Bounds on the charge dispersion of a superconducting island with Josephson energy −8 cos φ − 1.2 cos 2φ − 1.6 cos 6φ

A superconducting island has H = 4(n − g)² + V in units of its charging energy e²/2C, with V = −8 cos φ − 1.2 cos 2φ − 1.6 cos 6φ. The phase φ has period 2π, and n = −i d/dφ counts Cooper pairs, with no cut-off. The offset charge is g. Bound the charge dispersion, Δ, which is the ground energy at g = ½ minus that at g = 0.

Bounds, including derived ones, are rounded outwards (lower ones down, upper ones up). The relative width of Δ's interval comes from the printed numbers.

Gauging g away makes ψ periodic at g = 0 and antiperiodic at g = ½. Let E₀ be the lowest periodic level, and E₊ and E₋ the lowest even and odd antiperiodic ones, so that Δ = min(E₊, E₋) − E₀. In z = cos φ, V = −51.2z⁶ + 76.8z⁴ − 31.2z² − 8z + 2.8. Each of these states has the sign of a known function G, so μₜ = ∫zᵗ Gψ dφ are moments of a positive measure (Handy and Bessis). Write (H − E)Gh = GR, with primes for d/dz. Then ∫GRψ = 0 for h = zᵗ is their recursion, and their Hankel minors are nonnegative.
For E₀, with G = 1 and μ₀ = 1:
  R = (4z² − 4)h″ + 4zh′ + (−51.2z⁶ + 76.8z⁴ − 31.2z² − 8z + 2.8 − E)h
  −51.2μₜ₊₆ + 76.8μₜ₊₄ − 31.2μₜ₊₂ − 8μₜ₊₁ + [0.4(10t² + 7) − E]μₜ − 4t(t − 1)μₜ₋₂ = 0
  μ₆ = (14 − 5E − 40μ₁ − 156μ₂ + 384μ₄)/256
  μ₇ = (34μ₁ − 5Eμ₁ − 40μ₂ − 156μ₃ + 384μ₅)/256
  μ₈ = (−38 − 15E − 120μ₁ − 280μ₂ − 10Eμ₂ − 80μ₃ + 840μ₄)/512
  μ₄μ₆ − μ₅² = (14μ₄ − 5Eμ₄ − 40μ₁μ₄ − 156μ₂μ₄ + 384μ₄² − 256μ₅²)/256 ≥ 0
For E₊, with G = cos(φ/2) and μ₀ = 1:
  R = (4z² − 4)h″ + (8z − 4)h′ + (−51.2z⁶ + 76.8z⁴ − 31.2z² − 8z + 3.8 − E)h
  −51.2μₜ₊₆ + 76.8μₜ₊₄ − 31.2μₜ₊₂ − 8μₜ₊₁ + [0.2(20t² + 20t + 19) − E]μₜ − 4tμₜ₋₁ − 4t(t − 1)μₜ₋₂ = 0
  μ₆ = (19 − 5E − 40μ₁ − 156μ₂ + 384μ₄)/256
  μ₇ = (−20 + 59μ₁ − 5Eμ₁ − 40μ₂ − 156μ₃ + 384μ₅)/256
  μ₈ = (−23 − 15E − 200μ₁ − 190μ₂ − 10Eμ₂ − 80μ₃ + 840μ₄)/512
  μ₄μ₆ − μ₅² = (19μ₄ − 5Eμ₄ − 40μ₁μ₄ − 156μ₂μ₄ + 384μ₄² − 256μ₅²)/256 ≥ 0
For E₋, with G = sin(φ/2) and μ₀ = 1:
  R = (4z² − 4)h″ + (8z + 4)h′ + (−51.2z⁶ + 76.8z⁴ − 31.2z² − 8z + 3.8 − E)h
  −51.2μₜ₊₆ + 76.8μₜ₊₄ − 31.2μₜ₊₂ − 8μₜ₊₁ + [0.2(20t² + 20t + 19) − E]μₜ + 4tμₜ₋₁ − 4t(t − 1)μₜ₋₂ = 0
  μ₆ = (19 − 5E − 40μ₁ − 156μ₂ + 384μ₄)/256
  μ₇ = (20 + 59μ₁ − 5Eμ₁ − 40μ₂ − 156μ₃ + 384μ₅)/256
  μ₈ = (−23 − 15E − 40μ₁ − 190μ₂ − 10Eμ₂ − 80μ₃ + 840μ₄)/512
  μ₄μ₆ − μ₅² = (19μ₄ − 5Eμ₄ − 40μ₁μ₄ − 156μ₂μ₄ + 384μ₄² − 256μ₅²)/256 ≥ 0

An h with R > 0 contradicts this, and so excludes E. For G = 1 and E = −4,
  h = −z⁶ + 1.2z⁴ − 0.4z³ − 1.3z² − 2.2z − 1.1
  h′ = −6z⁵ + 4.8z³ − 1.2z² − 2.6z − 2.2
  h″ = −30z⁴ + 14.4z² − 2.4z − 2.6
  R = 51.2z¹² − 138.24z¹⁰ + 20.48z⁹ + 189.92z⁸ + 89.92z⁷ − 231.76z⁶ − 166.08z⁵ + 164.24z⁴ + 61.92z³ − 35.32z² − 5.36z + 2.92
R is positive for −1 < z < 1, with minimum 0.048 at z ≈ 0.914. Here h changes sign at z ≈ −0.632. Kept only where h < 0, so that hR < 0, the test function is a trial state of energy below E, so E₀ < −4.
For G = cos(φ/2) and E = −5,
  h = z⁶ − 1.3z⁴ + 0.1z³ + 1.1z² + 1.3z + 1.61
  h′ = 6z⁵ − 5.2z³ + 0.3z² + 2.2z + 1.3
  h″ = 30z⁴ − 15.6z² + 0.6z + 2.2
  R = −51.2z¹² + 143.36z¹⁰ − 5.12z⁹ − 187.36z⁸ − 66.88z⁷ + 219.408z⁶ + 83.12z⁵ − 146.912z⁴ − 22.88z³ + 36.648z² − 2.24z + 0.168
R is positive for −1 < z < 1, with minimum 0.043 at z ≈ 0.707. As h > 0 too, the local energy E + R/h exceeds E, and E₊ > −5 (Barta).
The table has the best bounds found as more moments are used, each with an exactly checked h. Diagonalization guides the search for E.

moments up to | E₀ | E₊ | E₋ | Δ | seconds
z⁶ | [−10.9, 8.0] | [−9.9, 9.0] | [−9.9, 9.0] | ≤ 19.9 | 0.1
z⁸ | [−6.7, −2.9] | [−6.4, −2.9] | [−0.4, 4.6] | ≤ 3.8 | 0.1
z¹⁰ | [−6.4, −3.0] | [−6.2, −3.1] | [1.2, 4.2] | ≤ 3.3 | 0.1
z¹² | [−5.18, −4.1] | [−4.92, −4.39] | [2.0, 3.3] | ≤ 0.79 | 0.1
z¹⁶ | [−4.721, −4.701] | [−4.702, −4.686] | [2.730, 2.745] | ≤ 0.035 | 0.2
z²⁰ | [−4.71074, −4.71061] | [−4.694519, −4.694464] | [2.737256, 2.737349] | [0.016091, 0.016276] | 0.4
z²⁴ | [−4.7106783, −4.7106737] | [−4.6944930, −4.6944912] | [2.7373013, 2.7373059] | [0.0161807, 0.0161871] | 0.5

The last interval for Δ has a width of 4.0×10⁻⁴ times its midpoint. At g = ½ the ground state is even about φ = 0 in this gauge, and the first excitation energy lies in [7.4317925, 7.4317989].

The same method gives Δ as the capacitance is scaled, with V and the unit of energy kept.

factor | Δ
0.5 | [0.219801, 0.219835]
1 | [0.0161807, 0.0161871]
2 | [0.00038978, 0.00038999]
3 | [0.0000220165, 0.0000220208]